Free energy of the spin-½ Heisenberg antiferromagnet on the Cairo pentagonal lattice with two types of bond at T = 3

The infinite Cairo pentagonal lattice has sites A to F in each cell (x,y). With a bare letter meaning cell 0, the bonds of type 1 are the translates of A–B, A–C, A–E(0,−1), B–C(1,0), B–D, B–F(0,−1), C–E, D–E and E–F(−1,0); those of type 2 are the translates of D–F. Each site has Pauli matrices σ = (X, Y, Z), and H is the sum of σᵢ·σⱼ over bonds of type 1 and (1/2) σᵢ·σⱼ over bonds of type 2. Bound f = −T ln tr e^(−H/T) per site.

Bounds are rounded outwards (lower ones down, upper ones up). Gaps and their scale Δ come from the printed numbers, and Δ is rounded up.

Cover the lattice with copies of a tile of N sites. The product of their Gibbs states gives Nf ≤ −T ln tr e^(−H_tile/T) + ⟨cut bonds⟩ (Gibbs–Bogoliubov). For a lower bound, put bonds related by H's symmetries in one class, and divide each coupling in the tile by the share of its class that the tiles keep. H is then the mean of that tiling's symmetric images, and as f is concave in H, Nf is at least the scaled tile's free energy.

The tile 1 = F(0,−1), 2 = A, 3 = B, 4 = C, 5 = D, 6 = E has these levels.
total spin 0: −10, −2 − 2√5, −4, 0, −2 + 2√5
total spin 1: −8.536, −7.058, −4, −3.336, −1.665, −0.831, 2, 2.704, 2.723
total spin 2: 1 − √13, 1 − √5, 2, 1 + √5, 1 + √13
total spin 3: 6
With them unrounded, the trace is e^(10/3) + 3e^(2.85) + 3e^(2.35) + e^(2.16) + 4e^(4/3) + … ≈ 184.5, and the cut bonds average zero, so f ≤ −2.6088. It lacks a class of bond, and so gives no lower bound.

These are the bounds from the tiles found to keep the most squared coupling, with times that leave out that search.
N | bonds kept | f ≥ | f ≤ | time
6 | 6 of 10 | – | −2.6088 | 0.01 s
12 | 14 of 20 | −3.1480 | −2.6511 | 2 s

Now order the sites by y, then x, then letter. Give each a shield, a few earlier sites, and let h be its bonds to earlier sites. By strong subadditivity, f is at least the mean over sites of ⟨h⟩ − T[S(site and shield) − S(shield)]. Each term alone is at least −T ln λmax(R), where R is e^(−h/T) traced over the site.
A has the earlier neighbour E(0,−1), and R = 2.434. Its shield then grows by F(0,−1), B(−1,0), F(−1,0), E(1,−1).
B has the earlier neighbours A, F(0,−1), and R has eigenvalues 2.000, 3.214 (×3). Its shield then grows by F(−1,0), E(1,−1), F(1,−1).
C has the earlier neighbours A, B(−1,0), and R has eigenvalues 2.000, 3.214 (×3). Its shield then grows by F(−1,0), B, E(−1,0).
D has the earlier neighbour B, and R = 2.434. Its shield then grows by F(−1,0), C, F(1,−1), E(1,−1).
E has the earlier neighbours D, C, F(−1,0), and R has eigenvalues 2.434 (×4), 4.431 (×4). Its shield then grows by E(−1,0), B.
F has the earlier neighbour D, and R = 2.094. Its shield then grows by E, B, F(1,−1), E(1,−1).
So −(1/2) ln(2.434 × 3.214 × 3.214 × 2.434 × 4.431 × 2.094) gives f ≥ −3.18. The Markov entropy decomposition instead minimizes that mean over density matrices that agree wherever their images under H's symmetries overlap, with shields grown to k sites. Its gap to the best tiling's f ≤ −2.6511 is given relative to Δ = 0.822, the most that the best lower bound lets f lie below −T ln 2.
k | unknown averages | f ≥ | gap/Δ | time
1 | 12 | −3.1685 | 63% | 0.5 s
2 | 14 | −3.0399 | 47% | 0.4 s
3 | 37 | −2.9274 | 34% | 0.3 s
4 | 142 | −2.9075 | 31% | 0.6 s
5 | 545 | −2.9006 | 30% | 3 s

These are some uncertified averages in the density matrices that attain those bounds, with a dash where none of them holds the sites.
average | k = 1 | k = 2 | k = 5
⟨XX⟩ on A, B | −0.451 | −0.415 | −0.357
⟨XX⟩ on A, C | −0.452 | −0.435 | −0.324
⟨XX⟩ on B, D | −0.452 | −0.394 | −0.325
⟨XX⟩ on D, F | −0.192 | −0.146 | −0.146
⟨ZZ⟩ on A, F(0,−1) | 0.333 | 0.154 | 0.071
⟨ZZ⟩ on E(0,−1), F(0,−1) | – | −0.021 | 0.012
⟨ZZ⟩ on A, B(−1,0) | 0.333 | 0.333 | 0.053
⟨ZZ⟩ on D, F(−1,0) | 0.333 | 0.147 | 0.085
⟨ZZ⟩ on B, F(−1,0) | – | −0.297 | −0.016

With translations as the only lattice symmetry, k = 4 gives −2.9125. For comparison, the high-temperature series −T ln 2 − (37/16)T⁻¹ − (73/48)T⁻² + (1489/384)T⁻³ is no bound. It is set beside the bounds on f here.
T | k = 4 ≥ | tiles ≤ | series
12 | −8.520 | −8.462 | −8.519
6 | −4.575 | −4.453 | −4.569
3 | −2.908 | −2.651 | −2.876
3/2 | −2.440 | −1.980 | −2.108
3/4 | −2.397 | −1.772 | 2.884